Pairing of 61 active electrons in shells on a sphere's surface: quasi-spin bounds

Above three frozen levels, the model keeps four levels (l=3, l=4, l=5, l=6) at ε = 0, 4, 9, 15 (in model units), with room for 7, 9, 11, 13 time-reversed pairs. Of the 61 electrons, one in l=6 stays unpaired (seniority 1), and its fixed energy 15 is left out. With p_j pairs in level j, and S₊ = Σ S_j₊ creating a pair in any state,
H = 8 p₂ + 18 p₃ + 30 p₄ − G S₊S₋, G = 0.6.
Bound the lowest energy E in this sector.

Bounds are rounded outwards (lower ones down, upper ones up), and the terms that go into them to the safe side. Gaps come from the printed numbers, unless stated otherwise.

Blocking leaves Ω = 7, 9, 11, 12 places for 30 pairs. The levels are quasi-spins 7/2, 9/2, 11/2, 6, with S_j₊S_j₋ = p_j(Ω_j − p_j + 1). The Fermi sea p = (7, 9, 11, 3) gives E ≤ 360 − 0.6·(7·1 + 9·1 + 11·1 + 3·10) = 325.8. The total quasi-spin is ≤ 39/2, so its Casimir gives S₊S₋ ≤ 30·10 = 300 and E ≥ 360 − 0.6·300 = 180. The state φ that attains 300 fills each level to 10/13, and has energy (10/13)·630 − 180 ≤ 304.7.

Pair vibrations (RPA). Close the lowest three levels, with 27 pairs and energy 270. Let b = S_j₋/√Ω_j above and S_j₊/√Ω_j below. Then b†b is at most the number of excitations and [b, b†] ≤ 1, so Bogoliubov's sum of squares for true bosons, if stable, still bounds H from below. Give the bosons the coupling 0.2, and bound the other 0.4 of G by the Casimir. The modes solve
7/z + 9/(z − 8) + 11/(z − 18) + 12/(30 − z) = 1/0.2.
At z = 25.69 the left side is at most 0.273 + 0.509 + 1.431 + 2.785 < 1/0.2, so this chemical potential is stable, and the roots below that are ≤ 1.08, 9.79 and 22.44. Their shifts from the closed levels give the zero-point energy, and the three extra pairs count at the chemical potential, so E ≥ 270 + 3·25.69 − (1.08 − 0) − (9.79 − 8) − (22.44 − 18) − 0.4·300 ≥ 219.7.

Two-level pieces. Write H as a sum of three pieces, each with one step of the spectrum and a share of G, so that E is at least the sum of their minima. With q pairs above level k, a piece is tridiagonal in q, for two quasi-spins that Perron–Frobenius makes maximal.
k | piece | quasi-spins | q | lowest ≥
1 | 8 q − 0.024 S₊S₋ | 7/2, 16 | 23 to 30 | 178.20
2 | 10 q − 0.216 S₊S₋ | 8, 23/2 | 14 to 23 | 95.80
3 | 12 q − 0.36 S₊S₋ | 27/2, 6 | 3 to 12 | −15.01
Piece 1 has diagonal (178.312, 186.528, 194.84, 203.248, 211.752, 220.352, 229.048, 237.84) and off-diagonal −0.024·(√1512, √2400, √2730, √2592, √2100, √1392, √630). Shifted by −178.20, its pivots are 0.112, 0.552, 14.1, 24.9, 33.5, 42.1, 50.8, 60 > 0.
Summing all three, E ≥ 258.9.

Cauchy–Schwarz. Here the hole ordering S₊S₋ = S₋S₊ + 21 does better. With weights w = 0.13, 0.19, 0.28, 0.4 of sum 1, S₋S₊ ≤ Σ S_j₋S_j₊/w_j, so H ≥ Σ f_j(p_j) − 12.6 with convex f_j:
f₁ = −(0.6/0.13)(p + 1)(7 − p), increments −23.1, −13.8, −4.6, 4.6, 13.8, 23.1, 32.3
f₂ = 8 p − (0.6/0.19)(p + 1)(9 − p), increments −14.1, −7.8, −1.5, 4.8, …, 36.4
f₃ = 18 p − (0.6/0.28)(p + 1)(11 − p), increments −1.3, 3.0, 7.3, 11.6, …, 41.6
f₄ = 30 p − (0.6/0.4)(p + 1)(12 − p), increments 15.0, 18.0, 21.0, 24.0, …, 48.0
The 30 smallest increments end at 33.0 (next: 33.0) and give p = (7, 8, 9, 6), so E ≥ 0 + 35.57 + 119.14 + 117 − 12.6 ≥ 259.1.

Barta. No off-diagonal element of H is positive, so E is at least the least local energy Hψ/ψ of any ψ > 0. With the amplitude Π x_j^p_j on each placement of the 30 pairs, Hψ/ψ = Σ 2ε_j p_j − G[30 + (Σ p_j/x_j)(Σ (Ω_j − p_j) x_j)]. For x = 1, 0.818, 0.593, 0.322, the five lowest of the 216 fillings p and the highest are
(7, 9, 2, 12): 468 − 0.6·(30 + 58.643·5.337) ≥ 262.2
(7, 9, 11, 3): 360 − 0.6·(30 + 45.87·2.898) ≥ 262.2
(0, 7, 11, 12): 614 − 0.6·(30 + 64.38·8.636) ≥ 262.4
(7, 0, 11, 12): 558 − 0.6·(30 + 62.82·7.362) ≥ 262.5
(1, 6, 11, 12): 606 − 0.6·(30 + 64.16·8.454) ≥ 262.5
(3, 9, 11, 7): 480 − 0.6·(30 + 54.3·5.61) ≥ 279.2
So E ≥ 262.2.

The projected BCS state (S₁₊ + 0.79 S₂₊ + 0.54 S₃₊ + 0.29 S₄₊)³⁰|blocked⟩/30! has a squared norm of about 5.98×10⁻⁷, the t³⁰ coefficient of (1 + t)⁷ (1 + 0.6241 t)⁹ (1 + 0.2916 t)¹¹ (1 + 0.0841 t)¹². It has ⟨p⟩ ≈ 6.56, 8.11, 8.89, 6.44 and, from unrounded values, Σ 2ε_j⟨p_j⟩ ≤ 418.1846 and ⟨S₊S₋⟩ ≥ 247.5663, so E ≤ 418.1846 − 0.6·247.5663 ≤ 269.645. Barta's least and greatest local energies Hψ/ψ for a converged ψ > 0 (216 components, 20 ms) give 269.617 ≤ E ≤ 269.618, with ⟨p⟩ ≈ 6.56, 8.12, 8.88, 6.44. That upper bound is a gain of 56.182 on the sea, of which this projected state misses 0.048%.

The column G = 0.6 gives the gap from each lower bound above to 269.618, as a share of that gain. The other two use their own gains, and retuned, unrounded bounds.
method | G = 0.15 | G = 0.6 | G = 2.4 | time
Casimir | 1988% | 160% | 25% | <1 ms
bosons | 113% | 89% | 16% | 90 ms
two-level pieces | 72% | 19% | 0.93% | 30 ms
Cauchy–Schwarz | 1.4% | 19% | 12% | 50 ms
Barta | 138% | 13% | 0.51% | 50 ms